Bazley against Temple for masses 3/2, 1 and 20 and charges −1, −1 and 6

In the 3D continuum (ħ = 1), three particles with masses 3/2, 1 and 20 and charges −1, −1 and 6 have
H = p₁²/3 + p₂²/2 + p₃²/40 + 1/r₁₂ − 6/r₁₃ − 6/r₂₃.
E is the bottom of the spectrum at zero total momentum.

Final and intermediate bounds are rounded outwards (lower ones down, upper ones up), with the masses around a fixed centre rounded up. Gaps come from the printed bounds.

1. Bazley's projection. Since p₃² = (p₁ + p₂)² = p₁²/3 − p₂²/2 + (3/2)((2/3)p₁ + p₂)², the kinetic energy is at least that of masses 1.47 and 1.03 around a fixed centre. Without 1/r₁₂ the ground state is exp(−8.82r₁₃ − 6.18r₂₃), at −26.46 − 18.54 = −45, and the next level is 13.905 higher. That alone gives E ≥ −45. The bare ground state has ⟨r₁₂⟩ = 3/17.64 + 3/12.36 − (3·8.82² + 7·8.82·6.18 + 3·6.18²)/(2·15³) ≤ 0.3048, so by Cauchy–Schwarz 1/r₁₂ is at least 1/0.3048 times its projector. That lifts this one state and leaves the next level where it is.
E ≥ −45 + min(1/0.3048, 13.905) = −15895/381 ≥ −41.720. It also shows that H's second level is at least −31.095.

2. Unscreened exponents. For ψ = exp(−8.37r₁₃ − 5.71r₂₃),
Hψ/ψ = −42.220875 − 0.0015/r₁₃ − 0.0045/r₂₃ + 1/r₁₂ − 2.389635·cos θ, with θ the angle at 3.
1/r₁₃ has mean and standard deviation 8.37, and 1/r₂₃ has 5.71; cos θ has mean 0 and variance 1/3. These are independent. Particle 2's cloud has the potential 1/r − (5.71 + 1/r)e^(−11.42r), and ⟨1/r₁₂²⟩ = ∫k dk/((1 + k²/280.2276)(1 + k²/130.4164))².
⟨1/r₁₂⟩ = 8.37·5.71·(8.37² + 3·8.37·5.71 + 5.71²)/14.08³ ≈ 4.212673
⟨1/r₁₂²⟩ = 2·47.7927²·102.661/37.4528² − 8·47.7927⁴·ln(8.37/5.71)/37.4528³ ≈ 30.50417, so Var(1/r₁₂) ≈ 12.758
⟨1/(r₁₂r₁₃)⟩ = 8.37²·5.71·19.79/14.08² ≈ 39.93259, so their covariance is about 4.6725
⟨1/(r₁₂r₂₃)⟩ = 5.71²·8.37·22.45/14.08² ≈ 30.90357, so their covariance is about 6.8492
⟨cos θ/r₁₂⟩ = 47.7927²/14.08³ ≈ 0.81830
H's mean is −42.220875 − 0.0015·8.37 − 0.0045·5.71 + 4.212673, between −38.047 and −38.046, so E ≤ −38.046. Its variance, about (0.0015·8.37)² + (0.0045·5.71)² + 2.389635²/3 + 12.758 − 0.003·4.6725 − 0.009·6.8492 − 4.77927·0.81830, is at most 10.68.
Temple's inequality, mean − variance/(second level − mean), gives E ≥ −38.047 − 10.68/(38.046 − 31.095) ≥ −39.584.

3. Screened exponents. For ψ = exp(−8.1r₁₃ − 5.3r₂₃),
Hψ/ψ = −38.2575 − 0.195/r₁₃ − 0.435/r₂₃ + 1/r₁₂ − 2.1465·cos θ.
1/r₁₃ has mean and standard deviation 8.1, and 1/r₂₃ has 5.3.
⟨1/r₁₂⟩ = 8.1·5.3·(8.1² + 3·8.1·5.3 + 5.3²)/13.4³ ≈ 3.96969
⟨1/r₁₂²⟩ = 2·42.93²·93.7/37.52² − 8·42.93⁴·ln(8.1/5.3)/37.52³ ≈ 27.1299, so Var(1/r₁₂) ≈ 11.371
⟨1/(r₁₂r₁₃)⟩ = 8.1²·5.3·18.7/13.4² ≈ 36.2141, so their covariance is about 4.0596
⟨1/(r₁₂r₂₃)⟩ = 5.3²·8.1·21.5/13.4² ≈ 27.2437, so their covariance is about 6.2043
⟨cos θ/r₁₂⟩ = 42.93²/13.4³ ≈ 0.76596
H's mean is −38.2575 − 0.195·8.1 − 0.435·5.3 + 3.96969, between −38.173 and −38.172, so E ≤ −38.172. Its variance, about (0.195·8.1)² + (0.435·5.3)² + 2.1465²/3 + 11.371 − 0.39·4.0596 − 0.87·6.2043 − 4.293·0.76596, is at most 10.45.
Temple's inequality gives E ≥ −38.173 − 10.45/(38.172 − 31.095) ≥ −39.650.

4. Retuned exponents, aimed at Temple's bound. For ψ = exp(−8.3r₁₃ − 5.5r₂₃),
Hψ/ψ = −243401/6000 − 31/(600r₁₃) − 0.225/r₂₃ + 1/r₁₂ − 2.2825·cos θ.
1/r₁₃ has mean and standard deviation 8.3, and 1/r₂₃ has 5.5.
⟨1/r₁₂⟩ = 8.3·5.5·(8.3² + 3·8.3·5.5 + 5.5²)/13.8³ ≈ 4.1009183
⟨1/r₁₂²⟩ = 2·45.65²·99.14/38.64² − 8·45.65⁴·ln(8.3/5.5)/38.64³ ≈ 28.938767, so Var(1/r₁₂) ≈ 12.12124
⟨1/(r₁₂r₁₃)⟩ = 8.3²·5.5·19.3/13.8² ≈ 38.398832, so their covariance is about 4.361210
⟨1/(r₁₂r₂₃)⟩ = 5.5²·8.3·22.1/13.8² ≈ 29.136513, so their covariance is about 6.581462
⟨cos θ/r₁₂⟩ = 45.65²/13.8³ ≈ 0.7929473
H's mean is −243401/6000 − (31/600)·8.3 − 0.225·5.5 + 4.1009183, between −38.133 and −38.132, so E ≤ −38.132. Its variance, about ((31/600)·8.3)² + (0.225·5.5)² + 2.2825²/3 + 12.12124 − (31/300)·4.361210 − 0.45·6.581462 − 4.565·0.7929473, is at most 8.542.
Temple's inequality gives E ≥ −38.133 − 8.542/(38.132 − 31.095) ≥ −39.347.

Result: −39.347 ≤ E ≤ −38.172. Relative to the trial state's total binding, 38.172, the gaps are 17.9% (no repulsion), 9.3% (Bazley), 3.7% (Temple, unscreened exponents), 3.9% (Temple, screened exponents) and 3.1% (Temple, retuned exponents). A large basis gives −38.214 (uncertified), 1.133 above the lower bound and 0.042 below the upper. By Eckart's inequality, the ground state's weight in exp(−8.1r₁₃ − 5.3r₂₃) is at least (38.172 − 31.095)/(39.347 − 31.095) ≥ 0.85.

Second case. Three particles with masses 3/2, 1 and 20 and charges −1/2, −1 and 6 have
H = p₁²/3 + p₂²/2 + p₃²/40 + 1/(2r₁₂) − 3/r₁₃ − 6/r₂₃.

1. Bazley's projection. Since p₃² = (p₁ + p₂)² = −p₁²/2 + p₂²/3 + (2/3)((3/2)p₁ + p₂)², the kinetic energy is at least that of masses 1.56 and 0.984 around a fixed centre. Without 1/(2r₁₂) the ground state is exp(−4.68r₁₃ − 5.904r₂₃), at −7.02 − 17.712 = −24.732, and the next level is 5.265 higher. That alone gives E ≥ −24.732. The bare ground state has ⟨r₁₂⟩ = 3/9.36 + 3/11.808 − (3·4.68² + 7·4.68·5.904 + 3·5.904²)/(2·10.584³) ≤ 0.4213, so by Cauchy–Schwarz 1/(2r₁₂) is at least (1/2)/0.4213 times its projector.
E ≥ −24.732 + min((1/2)/0.4213, 5.265) ≥ −23.546. It also shows that H's second level is at least −19.467.

2. Unscreened exponents. For ψ = exp(−4.19r₁₃ − 5.71r₂₃),
Hψ/ψ = −14044853/600000 + 17/(6000r₁₃) − 0.0045/r₂₃ + 1/(2r₁₂) − 1.196245·cos θ, with θ the angle at 3.
1/r₁₃ has mean and standard deviation 4.19, and 1/r₂₃ has 5.71; cos θ has mean 0 and variance 1/3. These are independent. Particle 2's cloud has the potential 1/r − (5.71 + 1/r)e^(−11.42r), and ⟨1/r₁₂²⟩ = ∫k dk/((1 + k²/70.2244)(1 + k²/130.4164))².
⟨1/r₁₂⟩ = 4.19·5.71·(4.19² + 3·4.19·5.71 + 5.71²)/9.9³ ≈ 3.006579
⟨1/r₁₂²⟩ = 2·23.9249²·50.1602/15.048² − 8·23.9249⁴·ln(5.71/4.19)/15.048³ ≈ 15.50027, so Var(1/r₁₂) ≈ 6.4608
⟨1/(r₁₂r₁₃)⟩ = 4.19²·5.71·15.61/9.9² ≈ 15.96602, so their covariance is about 3.3685
⟨1/(r₁₂r₂₃)⟩ = 5.71²·4.19·14.09/9.9² ≈ 19.63934, so their covariance is about 2.4718
⟨cos θ/r₁₂⟩ = 23.9249²/9.9³ ≈ 0.58992
H's mean is −14044853/600000 + (17/6000)·4.19 − 0.0045·5.71 + (1/2)·3.006579, between −21.919 and −21.918, so E ≤ −21.918. Its variance, about ((17/6000)·4.19)² + (0.0045·5.71)² + 1.196245²/3 + (1/4)·6.4608 + (17/6000)·3.3685 − 0.0045·2.4718 − 1.196245·0.58992, is at most 1.386.
Temple's inequality, mean − variance/(second level − mean), gives E ≥ −21.919 − 1.386/(21.918 − 19.467) ≥ −22.485.

3. Screened exponents. For ψ = exp(−3.9r₁₃ − 5.6r₂₃),
Hψ/ψ = −21.91425 − 0.205/r₁₃ − 0.12/r₂₃ + 1/(2r₁₂) − 1.092·cos θ.
1/r₁₃ has mean and standard deviation 3.9, and 1/r₂₃ has 5.6.
⟨1/r₁₂⟩ = 3.9·5.6·(3.9² + 3·3.9·5.6 + 5.6²)/9.5³ ≈ 2.85528
⟨1/r₁₂²⟩ = 2·21.84²·46.57/16.15² − 8·21.84⁴·ln(5.6/3.9)/16.15³ ≈ 14.0031, so Var(1/r₁₂) ≈ 5.8505
⟨1/(r₁₂r₁₃)⟩ = 3.9²·5.6·15.1/9.5² ≈ 14.2511, so their covariance is about 3.1155
⟨1/(r₁₂r₂₃)⟩ = 5.6²·3.9·13.4/9.5² ≈ 18.1593, so their covariance is about 2.1697
⟨cos θ/r₁₂⟩ = 21.84²/9.5³ ≈ 0.55633
H's mean is −21.91425 − 0.205·3.9 − 0.12·5.6 + (1/2)·2.85528, between −21.959 and −21.958, so E ≤ −21.958. Its variance, about (0.205·3.9)² + (0.12·5.6)² + 1.092²/3 + (1/4)·5.8505 − 0.205·3.1155 − 0.12·2.1697 − 1.092·0.55633, is at most 1.445.
Temple's inequality gives E ≥ −21.959 − 1.445/(21.958 − 19.467) ≥ −22.540.

4. Retuned exponents, aimed at Temple's bound. For ψ = exp(−4.04r₁₃ − 5.68r₂₃),
Hψ/ψ = −68359/3000 − 157/(1500r₁₃) − 0.036/r₂₃ + 1/(2r₁₂) − 1.14736·cos θ.
1/r₁₃ has mean and standard deviation 4.04, and 1/r₂₃ has 5.68.
⟨1/r₁₂⟩ = 4.04·5.68·(4.04² + 3·4.04·5.68 + 5.68²)/9.72³ ≈ 2.93423
⟨1/r₁₂²⟩ = 2·22.9472²·48.584/15.9408² − 8·22.9472⁴·ln(5.68/4.04)/15.9408³ ≈ 14.7777, so Var(1/r₁₂) ≈ 6.1680
⟨1/(r₁₂r₁₃)⟩ = 4.04²·5.68·15.4/9.72² ≈ 15.1112, so their covariance is about 3.2569
⟨1/(r₁₂r₂₃)⟩ = 5.68²·4.04·13.76/9.72² ≈ 18.9830, so their covariance is about 2.3166
⟨cos θ/r₁₂⟩ = 22.9472²/9.72³ ≈ 0.57340
H's mean is −68359/3000 − (157/1500)·4.04 − 0.036·5.68 + (1/2)·2.93423, between −21.947 and −21.946, so E ≤ −21.946. Its variance, about ((157/1500)·4.04)² + (0.036·5.68)² + 1.14736²/3 + (1/4)·6.1680 − (157/1500)·3.2569 − 0.036·2.3166 − 1.14736·0.57340, is at most 1.120.
Temple's inequality gives E ≥ −21.947 − 1.120/(21.946 − 19.467) ≥ −22.399.

Result: −22.399 ≤ E ≤ −21.958. Relative to the trial state's total binding, 21.958, the gaps are 12.6% (no repulsion), 7.2% (Bazley), 2.4% (Temple, unscreened exponents), 2.7% (Temple, screened exponents) and 2.0% (Temple, retuned exponents). A large basis gives −21.971 (uncertified). By Eckart's inequality, the ground state's weight in exp(−3.9r₁₃ − 5.6r₂₃) is at least (21.958 − 19.467)/(22.399 − 19.467) ≥ 0.84.